The order of the low levels of two electrons on charges 1, 3/2, 1, 1 and 1 (centred tetrahedron, R = 2 bohr)

Two electrons move in the continuum around fixed point charges: X(2), X(3), X(4) and X(5) form a regular tetrahedron, at a distance R from X(1) at its centre, where R = 2. In atomic units Ĥ = h₁ + h₂ + 1/r₁₂, with h = −∇²/2 − 1/r_X(1) − (3/2)/r_X(2) − 1/r_X(3) − 1/r_X(4) − 1/r_X(5). Energies omit the Coulomb energy among the centres, 3·1/2 + (3/2)/2 + 3·1/3.266 + 3·(3/2)/3.266 ≈ 4.546. The point group is C3v, with X(1) at (0, 0, 0.18), X(2) at (0, 0, −1.82) and X(3) at (1.89, 0, 0.85) and the others placed by symmetry. Levels are numbered 1¹A₁, 2¹A₁, … in each sector. How much of their order can be proved?

Bounds are rounded outwards (lower ones down, upper ones up). Gaps come from the printed numbers.

The states of h below −0.75 are counted by the eigenvalues above 1 of its Birman–Schwinger kernel. Expanding that in 1425 Sturmians, with a bound on the rest, shows that eigenvalue number 27 is at most 0.971, so there are only 26: 9×a₁ + 8×e + a₂. Gaussian orbitals |i⟩ approximate those, and a₁ + e more allow for correlation. Bounds on their residuals prove h ≥ Σ eᵢ|i⟩⟨i| − 0.75(1 − P), where P projects on all 29. These are the main ones used below, with their radius about the centre of charge, their mean inverse distance from each kind of centre (which shows where they sit) and their e:

orbital | √⟨r²⟩ | ⟨1/r_X(1)⟩ | ⟨1/r_X(2)⟩ | ⟨1/r_X(3)⟩ | e
1a₁ | 1.52 | 0.97 | 0.85 | 0.44 | −2.7915
2a₁ | 1.93 | 0.70 | 1.12 | 0.42 | −2.3644
1e | 2.17 | 0.56 | 0.36 | 0.59 | −2.0014
3a₁ | 2.42 | 0.77 | 0.44 | 0.50 | −1.6878
4a₁ | 2.6 | 0.50 | 0.45 | 0.41 | −1.4469
2e | 2.6 | 0.45 | 0.47 | 0.41 | −1.4369
3e | 2.9 | 0.41 | 0.35 | 0.38 | −1.2842

Without repulsion a configuration has its bare energy, the sum of its e. A state with an electron outside P is only known to lie above −2.7915 − 0.75 = −3.5415, a ceiling on every bound from these orbitals. Bazley's projection restores part of the repulsion: by Cauchy–Schwarz, 1/r₁₂ is at least the operator that is (Q r₁₂ Q)⁻¹ on a set Q of configurations and 0 elsewhere, so that replacement lowers every level. Here Q holds all 841 products, and the true Ĥ in the same space gives upper bounds (16 s). Each gap is relative to the level's distance below the one-electron ion at −2.791.

level | leading configuration (uncertified) | its bare energy | lower | upper | gap
1¹A₁ | (1a₁)² 92% | −2.7915 − 2.7915 = −5.5830 | −4.999 | −4.966 | 1.5%
1³A₁ | 1a₁ 2a₁ 98% | −2.7915 − 2.3644 = −5.1559 | −4.747 | −4.733 | 0.72%
2¹A₁ | 1a₁ 2a₁ 81% | −2.7915 − 2.3644 = −5.1559 | −4.517 | −4.463 | 3.2%
1³E | 1a₁ 1e 98% | −2.7915 − 2.0014 = −4.7929 | −4.406 | −4.393 | 0.81%
1¹E | 1a₁ 1e 90% | −2.7915 − 2.0014 = −4.7929 | −4.351 | −4.328 | 1.5%
3¹A₁ | (2a₁)² 64% | −2.3644 − 2.3644 = −4.7288 | −4.189 | −4.128 | 4.6%
2³A₁ | 1a₁ 3a₁ 96% | −2.7915 − 1.6878 = −4.4793 | −4.099 | −4.075 | 1.9%
2³E | 2a₁ 1e 96% | −2.3644 − 2.0014 = −4.3658 | −4.008 | −3.994 | 1.2%
4¹A₁ | 1a₁ 3a₁ 66% | −2.7915 − 1.6878 = −4.4793 | −3.992 | −3.924 | 6.0%
2¹E | 2a₁ 1e 81% | −2.3644 − 2.0014 = −4.3658 | −3.957 | −3.929 | 2.5%
3³A₁ | 1a₁ 4a₁ 95% | −2.7915 − 1.4469 = −4.2384 | −3.868 | −3.853 | 1.4%
3³E | 1a₁ 2e 94% | −2.7915 − 1.4369 = −4.2284 | −3.848 | −3.830 | 1.7%
5¹A₁ | 1a₁ 4a₁ 70% | −2.7915 − 1.4469 = −4.2384 | −3.830 | −3.792 | 3.8%
3¹E | 1a₁ 2e 78% | −2.7915 − 1.4369 = −4.2284 | −3.822 | −3.801 | 2.1%
4³E | 1a₁ 3e 94% | −2.7915 − 1.2842 = −4.0757 | −3.739 | −3.722 | 1.8%
4¹E | 1a₁ 3e 79% | −2.7915 − 1.2842 = −4.0757 | −3.728 | −3.705 | 2.5%

The same calculation puts every other level at −3.697 or above, so exactly 5·1 + 4·2 + 3·3 + 4·6 = 46 states lie lower, counting each level's spin and spatial degeneracy. The proved order is 1¹A₁ < 1³A₁ < 2¹A₁ < 1³E < 1¹E < 3¹A₁ < 2³A₁ < 2³E < {4¹A₁, 2¹E} < 3³A₁ < {3³E, 5¹A₁, 3¹E} < {4³E, 4¹E}, with chains of overlapping enclosures in braces. Within braces, 3³E lies below 3¹E. Repulsion puts 2³E below 4¹A₁, although 2a₁ 1e starts 0.1135 above 1a₁ 3a₁.

Separate Temple–Lehmann bounds with correlated Gaussians narrow 1¹A₁ to [−4.9731567, −4.9731050], 1³A₁ to [−4.736007, −4.735770] and 1³E to [−4.39628, −4.39524].

Where one configuration makes up at least half of both a triplet and a singlet of the same symmetry, the best of these enclosures test Hund's rule. The means are those of the pure configuration in each spin:

configuration | levels | ⟨r₁₂⟩ | ⟨1/r₁₂⟩ | singlet − triplet | lower level
1a₁ 2a₁ | 1³A₁, 2¹A₁ | 2.59, 1.65 | 0.436, 0.825 | [0.218770, 0.273007] | triplet
1a₁ 1e | 1³E, 1¹E | 2.74, 2.38 | 0.415, 0.531 | [0.04424, 0.06828] | triplet
1a₁ 3a₁ | 2³A₁, 4¹A₁ | 2.77, 2.62 | 0.418, 0.586 | [0.083, 0.175] | triplet
2a₁ 1e | 2³E, 2¹E | 2.95, 2.73 | 0.383, 0.472 | [0.037, 0.079] | triplet
1a₁ 4a₁ | 3³A₁, 5¹A₁ | 2.84, 2.77 | 0.408, 0.470 | [0.023, 0.076] | triplet
1a₁ 2e | 3³E, 3¹E | 2.78, 2.67 | 0.417, 0.482 | [0.008, 0.047] | triplet
1a₁ 3e | 4³E, 4¹E | 3.09, 3.06 | 0.373, 0.401 | [−0.006, 0.034] | undecided